Barta and Temple with polynomials for a linear-plus-quadratic potential in a ball

(a) A particle in the unit ball, with ψ = 0 on the boundary, has H = −∇² + V with V = −2r − 30r² (ħ²/2m = 1). E₀ is its lowest energy with angular momentum ℓ = 1. Enclose E₀.
(b) As in (a), with V = −20r − 30r².
(c) As in (a), with V = −30r − 30r².

Bounds are rounded outwards (lower ones down, upper ones up), and the second level without V is rounded down. Gaps and percentages come from the rounded numbers as printed.

(a) Writing ψ = rYf(r), with Y a spherical harmonic, makes f a radial function in 5 dimensions, with ∇²f = f″ + 4f′/r and weight r⁴.

If f > 0 inside, Barta's inequality gives E₀ ≥ inf U, where U = Hf/f.

For f = (1 − r)(1 + r) = 1 − r², Hf = 10 − 2r − 30r² + 2r³ + 30r⁴, and
  (1 − r)(1 + r)(U − 28/9) = 62/9 − 2r − 242r²/9 + 2r³ + 30r⁴ = (r − 2/3)²(31/2 + 42r + 30r²) + 5r²/18 ≥ 0
so E₀ ≥ 28/9 > 3.11.

Without V the second level of this sector is j² > 59, with j the second zero of the Bessel function of order 3/2. As
  V + 32 = 32 − 2r − 30r² = (1 − r)(32 + 30r) ≥ 0
H's second level is E₁ ≥ 59 − 32 = 27 = ρ. If E₁ ≥ ρ, then (H − E₀)(H − ρ) ≥ 0, so a state of mean energy η < ρ and variance σ² gives Temple's bounds η − σ²/(ρ − η) ≤ E₀ ≤ η.

For f = 1 − r, (H − 7)f = 4/r − 7 + 5r − 28r² + 30r³. Averaging over the normalized measure, ⟨rⁿ⟩ = 5/(n + 5). Then
  ‖f‖² = ⟨1 − 2r + r²⟩ = 1 − 5/3 + 5/7 = 1/21
  (f, (H − 7)f) = ⟨4/r − 11 + 12r − 33r² + 58r³ − 30r⁴⟩ = 5 − 11 + 10 − 165/7 + 145/4 − 50/3 = 1/84
  ‖(H − 7)f‖² = ⟨16/r² − 56/r + 89 − 294r + 657r² − 700r³ + 1084r⁴ − 1680r⁵ + 900r⁶⟩ = 80/3 − 70 + 89 − 245 + 3285/7 − 875/2 + 5420/9 − 840 + 4500/11 = 5219/1386
so η = 7 + (1/84)/(1/21) = 29/4 and σ² = (5219/1386)/(1/21) − (1/4)² = 41719/528. Thus E₀ ≥ 29/4 − (41719/528)/(27 − 29/4) = 8471/2607 > 3.24.

So 3.24 ≤ E₀ ≤ 7.25, a gap of 19% of the kinetic energy (21.0). Numerically (uncertified) E₀ ≈ 6.947. On the same scale the lower bounds 3.11 and 3.24 miss it by 18% and 18%, and the upper by 1.4%.

(b) For f = (1 − r)(1 + r) = 1 − r², Hf = 10 − 20r − 30r² + 20r³ + 30r⁴, and
  (1 − r)(1 + r)(U + 19/2) = 39/2 − 20r − 79r²/2 + 20r³ + 30r⁴ = (r − 3/4)²(73/8 + 65r + 30r²) + 32(r − 343/512)² + 47/8192 ≥ 0
so E₀ ≥ −19/2 = −9.5.

As
  V + 50 = 50 − 20r − 30r² = (1 − r)(50 + 30r) ≥ 0
H's second level is E₁ ≥ 59 − 50 = 9 = ρ.

For f = 1 − r, (H + 4)f = 4/r + 4 − 24r − 10r² + 30r³. Averaging over the normalized measure, ⟨rⁿ⟩ = 5/(n + 5). Then
  ‖f‖² = ⟨1 − 2r + r²⟩ = 1 − 5/3 + 5/7 = 1/21
  (f, (H + 4)f) = ⟨4/r − 28r + 14r² + 40r³ − 30r⁴⟩ = 5 − 70/3 + 10 + 25 − 50/3 = 0
  ‖(H + 4)f‖² = ⟨16/r² + 32/r − 176 − 272r + 736r² + 720r³ − 1340r⁴ − 600r⁵ + 900r⁶⟩ = 80/3 + 40 − 176 − 680/3 + 3680/7 + 450 − 6700/9 − 300 + 4500/11 = 3022/693
so η = −4 and σ² = (3022/693)/(1/21) = 3022/33. Thus E₀ ≥ −4 − (3022/33)/(9 + 4) = −4738/429 > −11.1.

So −9.5 ≤ E₀ ≤ −4.0, a gap of 25% of the kinetic energy (21.9). Numerically (uncertified) E₀ ≈ −4.65. On the same scale the lower bounds −9.5 and −11.1 miss it by 22% and 29%, and the upper by 3.0%.

(c) For f = (1 − r)(1 + r) = 1 − r², Hf = 10 − 30r − 30r² + 30r³ + 30r⁴, and
  (1 − r)(1 + r)(U + 50/3) = 80/3 − 30r − 140r²/3 + 30r³ + 30r⁴ = (r − 3/4)²(1031/24 + 75r + 30r²) + 6(r − 31/48)² ≥ 0
so E₀ ≥ −50/3 > −16.7.

As
  V + 60 = 60 − 30r − 30r² = (1 − r)(60 + 30r) ≥ 0
H's second level is E₁ ≥ 59 − 60 = −1 = ρ.

For f = 1 − r, (H + 10)f = 4/r + 10 − 40r + 30r³. Averaging over the normalized measure, ⟨rⁿ⟩ = 5/(n + 5). Then
  ‖f‖² = ⟨1 − 2r + r²⟩ = 1 − 5/3 + 5/7 = 1/21
  (f, (H + 10)f) = ⟨4/r + 6 − 50r + 40r² + 30r³ − 30r⁴⟩ = 5 + 6 − 125/3 + 200/7 + 75/4 − 50/3 = −1/84
  ‖(H + 10)f‖² = ⟨16/r² + 80/r − 220 − 800r + 1840r² + 600r³ − 2400r⁴ + 900r⁶⟩ = 80/3 + 100 − 220 − 2000/3 + 9200/7 + 375 − 4000/3 + 4500/11 = 1165/231
so η = −10 + (−1/84)/(1/21) = −41/4 and σ² = (1165/231)/(1/21) − (1/4)² = 18629/176. Thus E₀ ≥ −41/4 − (18629/176)/(−1 + 41/4) = −8829/407 > −21.7.

So −16.7 ≤ E₀ ≤ −10.2, a gap of 29% of the kinetic energy (22.5). Numerically (uncertified) E₀ ≈ −11.24. On the same scale the lower bounds −16.7 and −21.7 miss it by 24% and 46%, and the upper by 4.6%.